Intermediate Hamiltonians for the field of an exponential charge

In the continuum in three dimensions, H = −½∇² + V(r) in atomic units, with V(r) = −1/r + (1/r + 1)e^(−2r). Bound the lowest level E with ℓ = 2, by splitting off a solvable Coulomb Hamiltonian H₀ and projecting the rest on N functions. Errors, in brackets, are relative to the binding energy.

Bounds are rounded outwards (lower ones down, upper ones up), and the Sturmians' κ and Z in the safe direction. Errors come from the printed numbers.

Write H = H₀ + W with W > 0. By Cauchy–Schwarz, W ≥ Σ|i⟩(B⁻¹)ᵢⱼ⟨j| for any N functions, where Bᵢⱼ = ⟨i|1/W|j⟩. Bazley takes H₀'s lowest eigenstates, so the levels are bounded below by those of an N×N matrix, but capped at the first level of H₀ that is left out. Ritz's upper bound uses ⟨i|W|j⟩ in place of B⁻¹. Integrals and eigenvalues are enclosed in interval arithmetic, and errors are measured from the middle of a validated node count's interval. The tables give that matrix's lowest eigenvalue, the cap, and the resulting bounds.

For ℓ = 2, −0.055471141 < E < −0.055471140, and the next level is between −0.031203 and −0.031202. The base potential −1.05/r leaves W = 0.05/r + (1/r + 1)e^(−2r). H₀'s levels begin −49/800, −441/12800 and −0.02205, and its first two reduced radial functions are r³e^(−7r/20) and (1 − 7r/80)r³e^(−21r/80). In the first, ⟨1/W⟩ ≈ 199.746, whose inverse 0.00500636 replaces ⟨W⟩ ≈ 0.00594749. For N = 2, with normalized functions, B ≈ [[199.7460, −64.62876], [−64.62876, 399.8665]] and B⁻¹ ≈ [[0.00528261, 0.000853806], [0.000853806, 0.00263883]].
N | matrix's lowest | cap | lower | Ritz | lower, next level
1 | −0.056244 | −441/12800 | −0.05625 (1.4%) | −0.05530 (0.31%) | −0.0345 (11%)
2 | −0.055998 | −0.02205 | −0.05600 (0.95%) | −0.055398 (0.13%) | −0.03179 (1.9%)
3 | −0.055921 | −49/3200 | −0.05593 (0.83%) | −0.055417 (0.098%) | −0.03163 (1.4%)
4 | −0.055885 | −9/800 | −0.05589 (0.76%) | −0.055424 (0.085%) | −0.03157 (1.2%)
6 | −0.055853 | −49/7200 | −0.05586 (0.70%) | −0.055430 (0.074%) | −0.03153 (1.0%)

The deeper base −2.9/r, tuned for N = 6, has the levels −841/1800, −841/3200 and −0.1682. In its lowest state, ⟨1/W⟩ ≈ 1.895617, whose inverse 0.527533 replaces ⟨W⟩ ≈ 0.623698. For N = 2, with normalized functions, B ≈ [[1.895617, −0.6198030], [−0.6198030, 3.807606]] and B⁻¹ ≈ [[0.557188, 0.0906992], [0.0906992, 0.277396]].
N | matrix's lowest | cap | lower | Ritz | lower, next level
1 | 0.0603 | −841/3200 | −0.263 (374%) | 0.157 (383%) | −0.263 (743%)
2 | −0.04594 | −0.1682 | −0.169 (205%) | −0.0408 (26%) | −0.169 (442%)
3 | −0.055126 | −841/7200 | −0.1169 (111%) | −0.05478 (1.2%) | −0.1169 (275%)
4 | −0.05547897 | −841/9800 | −0.0859 (55%) | −0.055456 (0.027%) | −0.0859 (175%)
6 | −0.05548006 | −841/16200 | −0.0554801 (0.016%) | −0.055458 (0.024%) | −0.0520 (67%)
The cap sets the lower bound on E at N = 1, 2, 3 and 4.

Bound Coulomb states are not complete, but the Sturmians Sₙ, which are r³ e^(−κr) times Laguerre polynomials orthonormal in the weight 1/r, are. With a base −Z/r, they make H₀ + ½κ² diagonal, with entries κ(n + 3) − Z for n = 0, 1, …. Projecting W on Sₙ/r then proves E ≥ −½κ² if that diagonal plus B⁻¹ is positive, and no omitted entry is negative. Any Z ≥ 1 keeps W positive, and Z is taken about as large as the omitted entries allow. The Ritz column uses its own κ, at which −½κ² is its result. For N = 1, κ = 0.333103 and Z = 1.33 give the entries −0.330691 and 0.002412, and B⁻¹ ≈ 0.3306928 lifts the first to 1.8×10⁻⁶. For N = 2, κ = 0.3330895 and Z = 1.66 give the entries −0.6607315, −0.327642 and 0.0054475. Then B ≈ [[1.513468268, −0.002941660609], [−0.002941660609, 1.509892177]], and the sum [[5.0400×10⁻⁶, 0.0012873], [0.0012873, 0.33466]] has determinant 3.0×10⁻⁸.
N | κ | Z | lower | Sturmian Ritz | time
1 | 0.333103 | 1.33 | −0.0554789 (0.014%) | −0.0554674 (0.0067%) | 40 ms
2 | 0.3330895 | 1.66 | −0.0554744 (0.0059%) | −0.0554683 (0.0051%) | 0.1 s
3 | 0.3330848 | 1.99 | −0.0554728 (0.0030%) | −0.0554689 (0.0040%) | 0.2 s
4 | 0.3330827 | 2.3 | −0.05547205 (0.0016%) | −0.0554694 (0.0031%) | 0.3 s
6 | 0.3330809 | 2.9 | −0.05547145 (0.00056%) | −0.05547024 (0.0016%) | 0.4 s
From below, one Sturmian beats the best result with six bound states.